Closed-walk bounds for the Γ-matrix Kitaev model on a bond-depleted body-centred cubic lattice, K = (1, 1, 1, 1)

Spins 3/2, each with five anticommuting Hermitian matrices Γ that square to 1, sit on an infinite body-centred cubic lattice with 3/8 of its bonds removed. Its 3D cell has two sites (A1, A2), and A1(0,0,1) is A1 shifted by (0,0,1) cells. Each cell's five bonds form four symmetry classes:
class 1, K₁ = 1: A1–A2 (making dimers)
class 2, K₂ = 1: A1–A1(0,0,1), A2–A2(1,0,0) (making chains)
class 3, K₃ = 1: A1–A2(0,−1,0) (making dimers)
class 4, K₄ = 1: A1–A2(−1,0,1) (making dimers)
A site uses a different Γ for each of its bonds in H = Σ K ΓᵢΓⱼ. Bound the ground-state energy per site, e, without assuming a flux sector.

Bounds are rounded outwards (lower ones down, upper ones up), and any percentage after “over” down; a tiny safety margin can shift even round values. Gaps come from the printed bounds.

Kitaev's mapping turns H into free Majorana fermions with conserved bond signs uᵢⱼ = −uⱼᵢ = ±1. For the best signs, e = −⟨|ε|⟩/2, averaged over the eigenvalues ε of Mᵢⱼ = iKuᵢⱼ. Row sums show |ε| ≤ 5. The moments μₙ = ⟨εⁿ⟩ count closed walks, and odd loops cancel against their reverses. Let w₁ be the mean product of iu around these loops, from −1 (π flux) to 1:
w₁: A1–A1(0,0,1)–A2(0,0,1)–A2(−1,0,1), one square a cell
With ΣK² = 5 at A1,
  μ₂ = 5
  μ₄ = 45 + 4w₁
  μ₆ = 485 + 96w₁ + 78v
where −1 ≤ v ≤ 1 averages the 13 further loops a cell that 6 steps can trace.

Cauchy–Schwarz gives e ≥ −√μ₂/2 ≥ −1.1181. An even polynomial that touches t = |ε| from above at 2 and 4 uses more:
  2816 + 1200t² − 48t⁴ + t⁶ − 3456t = (t − 2)²(t − 4)²(44 + 12t + t²) ≥ 0.
Averaging gives 3456⟨|ε|⟩ ≤ 7141 − 96w₁ + 78v, which is at most 7315, at w₁ = −1 and v = 1. So e ≥ −7315/6912 > −1.0584.

For a trial sector, take u = 1 along each bond as listed, but −1 on A1–A2 and A1–A2(−1,0,1), repeated by (1,0,1), (1,0,−1) and (0,1,−1). Then w₁ = −1, and this sector has μ₄ = 41 and μ₆ = 395. Hölder's inequality gives e ≤ −√(μ₂³/μ₄)/2 ≤ −0.8730, and polynomials under |ε| of degree 8 and 32 give −0.9573 and −1.0044. An uncertified band sum is −1.0065.

Any even polynomial above |ε| on [0, 5] bounds e from below once every loop is given its worst flux. A linear program picks one of each degree, and Sturm's theorem checks it. The last two columns describe the uncertified optimum, and like the gap they use the loop relations.
degree | loop types | e ≥ | with loop relations | relative gap to −1.0044 | touches at t | w₁
2 | 0 | −1.1181 | −1.1181 | 11% | 2.2 | –
4 | 1 | −1.0815 | −1.0815 | 7.7% | 2.0, 5.0 | −1
6 | 9 | −1.0550 | −1.0298 | 2.5% | 1.5, 3.4 | −0.42
8 | 46 | −1.0550 | −1.0251 | 2.1% | 1.4, 3.3, 5.0 | −0.43
10 | 382 | −1.0550 | −1.0227 | 1.8% | 1.4, 3.2, 4.1 | −0.33
The 15330 loop relations at degree 10 are among the linear inequalities that follow when two loops' signs fix that of a third.

The best lower bound is the table's entry for degree 10 with loop relations, from a separate polynomial that isn't printed. So −1.0227 ≤ e ≤ −1.0044. At degree 10 with the loop relations, w₁ ≥ 0.79 would force e ≥ −1.0041, so over 10% of those squares have π flux. The 0.0183 between the bounds is too wide for this energy argument to fix the sign of w₁.